Extended Bose–Hubbard model on the two-leg ladder at filling 1

Each site of the infinite two-leg ladder holds any number of bosons, n = b†b. A site has 2 leg bonds and 1 rung bond.
H = −Σ_leg K_ij − Σ_rung K_ij + ½ Σ_leg n_i n_j + ½ Σ_rung n_i n_j + Σ u_i, with K_ij = b_i†b_j + h.c. and u = (3/2)n(n − 1).
Bound e, the lowest energy per site at mean density ⟨n⟩ = 1.

Bounds and percentage ranges are rounded outwards (lower ends down, upper ends up). Gaps and other percentages come from the printed numbers.

Anderson's bound writes H as a sum of overlapping cluster Hamiltonians h, each at least its lowest level. Single bonds need no chemical potential here. Each h conserves N = Σ n, so small N can be diagonalized (levels at or near the minimum are rounded down, to certified floors). For the tail of large N, h is bounded by a sum of one-site floors, since ±K_ij ≤ n_i + n_j, and n_i n_j ≥ 0.
A leg bond has h = −K₁₂ + ½n₁n₂ + (1/3)(u₁ + u₂). On |1, 1⟩, |2, 0⟩ (symmetrized) it is [1/2, −2; −2, 1]. For N = 0…4 the lowest levels are 0, −1, −1.2656, −0.791, 0.425. For whole n the floor is 0.5n² − 1.5n ≥ n − 3 on each end, so h ≥ N − 6, which is at least −1 from N = 5 on.
A rung bond has the same h as a leg bond.
So e ≥ −1.2656 + 1/2 × (−1.2656) ≥ −1.899.

For the star of bonds around a site, let h be 0.68u − 0.49n at the centre, plus the mean of 0.21u + 0.12n − K + 0.5n n_centre over its 2 leg neighbours, plus 0.11u + 0.06n − 0.5K + 0.25n n_centre for its rung neighbour. For N = 0…7 the lowest levels are 0, −1.124, −1.582, −1.774, −1.7811, −1.632, −1.34, −0.915, and none is below −0.361 from there to N = 13. For whole n the floor is 1.02n² − 3.01n ≥ 0.6n − 3.14 on the centre, 0.1575n² − 0.5975n ≥ 0.6n − 2.27 on each of 2 tips and 0.165n² − 0.605n ≥ 0.6n − 2.18 on one tip, so h ≥ 0.6N − 9.86, which is at least −1.46 from N = 14 on. The stars add up to H with u replaced by u − 0.31n, so e ≥ 0.31 − 1.7811 ≥ −1.472.

Trial states bound e from above. The best Gutzwiller product of one-site states that was found has probabilities P(0), P(1), … ≈ 0.262, 0.506, 0.202, 0.028, 0.002, <0.001, … with |⟨b⟩| = 0.96. From its unrounded amplitudes, on-site energy 0.8854, neighbours' interaction 0.75 and hopping −2.766 give e ≤ −1.130. Products of clusters of 2 sites, holding all the rung bonds, give −1.169. Matrix-product states of bond dimension 2, 4, 8 and 12 give −1.240, −1.287, −1.295 and −1.296.

In the table, a cluster's bonds first have equal weights within a class, each with its share of its ends. Then each u, n, K_ij and n_i n_j gets its own weight. The chemical potential is optimized for every entry. Sectors up to the listed N are certified one by one, on symmetric states, which hold the lowest level by Perron–Frobenius. A double star is a bond and every bond that touches it. 'With all neighbours' adds every adjacent site, and all bonds among them. An asterisk means that the tail's floor is reached, so a higher N could do better. Gaps from the reweighted bounds to −1.296 are relative to T = 2.79, the size of the hopping energy in the matrix-product state.
clusters | sites | N ≤ | states in the largest sector | e ≥ (equal) | e ≥ (reweighted) | gap | seconds
bonds | 2, 2 | 24 | 13 | −1.899 | −1.899 | 22% | 0.2
stars | 4 | 13 | 308 | −1.486 | −1.471 | 6.3% | 0.5
4-rings | 4 | 10 | 76 | −1.528 | −1.528 | 8.3% | 0.06
double stars | 6, 6 | 23 | 49140 | −1.419 | −1.385* | 3.2% | 33
two 4-rings on one bond | 6 | 23 | 24752 | −1.410 | −1.388 | 3.3% | 13
bonds with all neighbours | 6, 6 | 23 | 49140 | −1.411 | −1.384* | 3.2% | 49

For the bonds with all neighbours, leaving the weights of n, of u or of the bonds unoptimized gives −1.385, −1.402 or −1.408. With all weights free, also making equivalent sites agree on every P(n) up to n = 4 adds nothing visible. Thus −1.384 ≤ e ≤ −1.296, and the Gutzwiller bound is too high by 5.9% to 9.2% of T.

With the hopping scaled by s, using reweighted stars:
s | e ≥ | Gutzwiller e ≤ | its largest |⟨b⟩|
1/4 | 0.518 | 0.688 | 0.67
1/2 | −0.075 | 0.184 | 0.89
3/4 | −0.759 | −0.451 | 0.94
5/4 | −2.196 | −1.830 | 0.97
3/2 | −2.928 | −2.543 | 0.98
2 | −4.404 | −3.990 | 0.99
As e is concave in s, the true hopping energy at s = 1 is at least (−4.404 + 1.296)/1 = −3.108 and at most (−1.296 + 0.075)/0.5 = −2.442.